A parabolic quantum dot with Rashba coupling

An electron in the continuum plane has H = ½π² + ½r² + (σ_xπ_y − σ_yπ_x), with π = p, Pauli matrices σ and ħ = m = e = 1. Enclose E, the lowest level with J = L_z + σ_z/2 = 1/2.

Bounds, including intermediate ones, are rounded outwards (lower ones down, upper ones up). Relative gaps and percentages come from the printed numbers.

With n₊ and n₋ circular quanta, L_z = n₊ − n₋ and the energy is 1 + n₊ + n₋. The coupling raises n₊ while turning ↑ to ↓, with the squared element (n₊ + 1), and raises n₋ while turning ↓ to ↑, with (n₋ + 1). The sector is a chain with energies aᵢ and bonds bᵢ from i to i + 1:
i | n₊, n₋, spin | aᵢ | bᵢ²
0 | 0, 0, ↑ | 1 | 1
1 | 1, 0, ↓ | 2 | 1
2 | 1, 1, ↑ | 3 | 2
3 | 2, 1, ↓ | 4 | 2
4 | 2, 2, ↑ | 5 | 3
5 | 3, 2, ↓ | 6 | 3
6 | 3, 3, ↑ | 7 | 4
7 | 4, 3, ↓ | 8 | 4
8 | 4, 4, ↑ | 9 | 5
9 | 5, 4, ↓ | 10 | 5

Read as a gauge field, the coupling costs 1, and the diamagnetic inequality gives H ≥ 1 − 1 = 0.

Cutting the chain gives upper bounds. For lower bounds, Cauchy–Schwarz trades each bond b of the tail for shifts −w and −b²/w of its two sites. If the tail then stays above ε, there are at most as many levels below ε as negative pivots dᵢ = aᵢ − ε − bᵢ²/dᵢ₊₁.

Keep 4 sites, with w alternating between 0.5 and 0.57 from b₃ on. Site 4 becomes 5 − 0.57 − 2/0.5 ≥ 0.4300, and site 5 becomes 6 − 0.5 − 3/0.57 ≥ 0.2368. Every two sites these rise by 0 and 0.25. At ε = 0.2327:
  d₃ = 3.7673 − 0.5 ≈ 3.2673
  d₂ = 2.7673 − 2/3.2673 ≈ 2.1552
  d₁ = 1.7673 − 1/2.1552 ≈ 1.3033
  d₀ = 0.7673 − 1/1.3033 ≈ 0.000017
With no negative pivots, E ≥ 0.2327. The plain cut at ε = 0.2385 has
  d₃ = 3.7615
  d₂ = 2.7615 − 2/3.7615 ≈ 2.229797
  d₁ = 1.7615 − 1/2.229797 ≈ 1.313029
  d₀ = 0.7615 − 1/1.313029 ≈ −0.000098
With one negative pivot, E ≤ 0.2385.

Keep 8 sites, with w alternating between 0.5 and 0.54 from b₇ on. Site 8 becomes 9 − 0.54 − 4/0.5 ≥ 0.46000000, and site 9 becomes 10 − 0.5 − 5/0.54 ≥ 0.24074074. Every two sites these rise by 0 and 0.15. At ε = 0.23303089:
  d₇ = 7.76696911 − 0.5 ≈ 7.26697
  d₆ = 6.76696911 − 4/7.26697 ≈ 6.21653
  d₅ = 5.76696911 − 3/6.21653 ≈ 5.284385
  d₄ = 4.76696911 − 3/5.284385 ≈ 4.1992588
  d₃ = 3.76696911 − 2/4.1992588 ≈ 3.29069458
  d₂ = 2.76696911 − 2/3.29069458 ≈ 2.159194687
  d₁ = 1.76696911 − 1/2.159194687 ≈ 1.3038334761
  d₀ = 0.76696911 − 1/1.3038334761 ≈ 0.00000000058
With no negative pivots, E ≥ 0.23303089. The plain cut at ε = 0.23303134 has
  d₇ = 7.76696866
  d₆ = 6.76696866 − 4/7.76697 ≈ 6.251967
  d₅ = 5.76696866 − 3/6.251967 ≈ 5.2871197
  d₄ = 4.76696866 − 3/5.2871197 ≈ 4.19955196
  d₃ = 3.76696866 − 2/4.19955196 ≈ 3.29072738
  d₂ = 2.76696866 − 2/3.29072738 ≈ 2.159200295
  d₁ = 1.76696866 − 1/2.159200295 ≈ 1.303834229
  d₀ = 0.76696866 − 1/1.303834229 ≈ −0.0000000065
With one negative pivot, E ≤ 0.23303134.

In exact arithmetic, with gaps relative to the oscillator energy 1:
sites | first w | lower | upper | relative gap | seconds
1 | 0.79 | 0.20 | 1.01 | 0.81 | 0.03
2 | 0.5 | 0.21 | 0.39 | 0.18 | 0.04
3 | 0.62 | 0.232 | 0.268 | 0.036 | 0.04
4 | 0.5 | 0.2327 | 0.2385 | 0.0058 | 0.04
5 | 0.57 | 0.23302 | 0.23378 | 7.6e-4 | 0.04
6 | 0.5 | 0.233028 | 0.233103 | 7.5e-5 | 0.04
8 | 0.5 | 0.23303089 | 0.23303134 | 4.5e-7 | 0.04
10 | 0.5 | 0.2330309035 | 0.2330309052 | 1.7e-9 | 0.04

The eigenstate's weights on sites 0 to 7 are about 0.5745, 0.3379, 0.0725, 0.0134, 0.0015, 1.6e-4, 1.3e-5 and 9.6e-7 (uncertified). They give ⟨σ_z⟩ ≈ 0.297. Second-order perturbation theory from site 0 gives 1 − 1/1 ≈ 0.000, which is below the best lower bound by 23% of 1.

The lowest level at six values of J:
J | without the coupling | lower | upper
3/2 | 2 | 0.84391 | 0.84392
1/2 | 1 | 0.23303 | 0.23304
−1/2 | 1 | 0.23303 | 0.23304
−3/2 | 2 | 0.84391 | 0.84392
−5/2 | 3 | 1.53993 | 1.53995
−7/2 | 4 | 2.28132 | 2.28133